Partition function of an Ising spin glass on the cuboctahedron

Spins σ = ±1 on sites a to l have H = −ΣJσσ′ over 24 bonds.
J = 1: ae, ci, df, fh, hi, ij, ik, jl
J = −1: ad, cj, dg, el, kl
J = 2: ab, bc, bf, bh, de, gl
J = −2: ac, ej, fg, gk, hk
Bound ln Z at kT = 3.

Bounds are rounded outwards (lower ones down, upper ones up), and the gaps between them come from the printed numbers.

As a trial state, keep only the tree ab, bf, bh, ci, de, ej, el, fg, gk, gl, hi. Correlations multiply along it, with t₁ = tanh(1/3) = 0.3215 and t₂ = tanh(2/3) = 0.5828, so the other bonds' J⟨σσ⟩ are: ac via bhi, −2t₁²t₂²; ad via bfgle, −t₁t₂⁵; ae via bfgl, t₁t₂⁴; bc via hi, 2t₁²t₂; cj via ihbfgle, t₁³t₂⁵; df via elg, t₁t₂³; dg via el, t₁t₂²; fh via b, t₂²; hk via bfg, −2t₂⁴; ij via hbfgle, −t₁²t₂⁵; ik via hbfg, t₁t₂⁴; jl via e, t₁t₂; kl via g, t₂². Gibbs–Bogoliubov adds (t₁t₂ + 2t₂² + 2t₁²t₂ + t₁t₂² − 2t₁²t₂² + t₁t₂³ − 2t₂⁴ + 2t₁t₂⁴ − t₁t₂⁵ − t₁²t₂⁵ + t₁³t₂⁵)/T to 12 ln 2 + 8 ln cosh(2/3) + 3 ln cosh(1/3), so ln Z ≥ 10.443. Retuning the tree's correlations gives 10.602, with el moving most, to −0.71.

If a random tree contains each bond with probability ρ, then H is the mean of tree models with couplings J/ρ, and convexity bounds ln Z from above. With the three trees
ab, bc, bf, ci, de, df, fg, fh, gk, jl, kl
ac, ad, ae, bc, bh, cj, dg, fg, gl, ij, ik
ab, ac, bf, bh, de, ej, el, gk, gl, hi, hk
equally likely, ln Z ≤ 12 ln 2 + (31/3) ln cosh(1) + (2/3) ln cosh(2) ≤ 13.684. Weighting all spanning trees by Π|J| makes ρ = |J| times the effective resistance: it runs from about 0.33 on fh to about 0.60 on de. The unrounded values give 13.669.

Any n sites can hold Σρ ≤ n − 1, and within that limit the best ρ evens out |J|/ρ. The densest part is the whole graph, with Σ|J| = 35 for eleven tree bonds. So ln Z ≤ 12 ln 2 + 11 ln cosh(35/33) ≤ 13.606, whatever the signs.

Splitting Z by the relative signs of some spins merges them into one, which feels the sum of their fields. Each line bounds one branch's ln Z with its own best ρ, after any constant ΣJσσ′/T among the merged spins.
a = c: field 4b − d + e + i − j; −2/3 + 11 ln 2 + ln cosh(4/3) + 9 ln cosh(29/27) ≤ 12.08706
a = −c: field −d + e − i + j; 2/3 + 11 ln 2 + 10 ln cosh(29/30) ≤ 12.37761
a = c = e: field 4b + d + i − 3j − l; −1/3 + 10 ln 2 + ln cosh(4/3) + 7 ln cosh(23/21) + ln cosh(1) ≤ 11.2962
a = c = −e: field 4b − 3d + i + j + l; −1 + 10 ln 2 + ln cosh(4/3) + 6 ln cosh(10/9) + 2 ln cosh(1) ≤ 10.6316
a = −c = e: field d − i − j − l; 1 + 10 ln 2 + 5 ln cosh(14/15) + 4 ln cosh(5/6) ≤ 11.1042
a = −c = −e: field −3d − i + 3j + l; 1/3 + 10 ln 2 + 9 ln cosh(28/27) ≤ 11.4253
a = c = e = j: field 4b + d + 2i; −4/3 + 9 ln 2 + ln cosh(4/3) + 7 ln cosh(1) ≤ 8.6489
a = c = e = −j: field 4b + d − 2l; 2/3 + 9 ln 2 + ln cosh(4/3) + 5 ln cosh(16/15) + ln cosh(1) + ln cosh(2/3) ≤ 10.6809
a = c = −e = j: field 4b − 3d + 2i + 2l; −2/3 + 9 ln 2 + ln cosh(4/3) + 7 ln cosh(25/21) ≤ 10.3794
a = c = −e = −j: field 4b − 3d; −4/3 + 9 ln 2 + ln cosh(4/3) + 5 ln cosh(16/15) + ln cosh(1) + ln cosh(2/3) ≤ 8.6809
a = −c = e = j: field d; 2/3 + 9 ln 2 + 5 ln cosh(14/15) + 2 ln cosh(2/3) + ln cosh(1/3) ≤ 9.2944
a = −c = e = −j: field d − 2i − 2l; 4/3 + 9 ln 2 + 8 ln cosh(23/24) ≤ 10.7911
a = −c = −e = j: field −3d + 2l; 4/3 + 9 ln 2 + 7 ln cosh(1) + ln cosh(2/3) ≤ 10.8157
a = −c = −e = −j: field −3d − 2i; −2/3 + 9 ln 2 + ln cosh(1) + 7 ln cosh(20/21) ≤ 8.7915
The table sums Z over these branches and those of further splits, giving each its own retuned tree for the lower bound. The spins are picked greedily for the upper bound, in an untimed search. Gaps are relative to ln Z − 12 ln 2, which by enumeration is 2.844.
spins merged | ln Z ≥ | ln Z ≤ | gap | time
ac | 10.577 | 12.936 | 83% | 0.1 s
ace | 10.790 | 12.543 | 62% | 0.3 s
acej | 10.894 | 12.222 | 47% | 0.4 s
acejg | 10.985 | 12.169 | 42% | 0.7 s
acejgh | 11.092 | 11.643 | 19% | 1 s
acejghf | 11.137 | 11.338 | 7.1% | 1 s
acejghfk | 11.161 | 11.162 | 0.035% | 0.3 s

Of eight rings of 3 bonds, abc, ade, cij and hik are frustrated; of six rings of 4 bonds, abfd, acje, fgkh and ijlk are frustrated. Enumeration gives the levels −23 (×4), −19 (×44), −17 (×12), −15 (×36), … and ln Z = 11.162. Bethe's choice ρ = 1 gives 11.309, which the bounds already show to be too high. At other temperatures, without branching, ln Z is bounded as follows.
T | tree ≥ | exact | reweighted ≤
12 | 8.45 | 8.51 | 8.70
6 | 8.86 | 9.09 | 9.80
3/2 | 17.05 | 17.38 | 24.19
3/4 | 32.07 | 32.11 | 47.37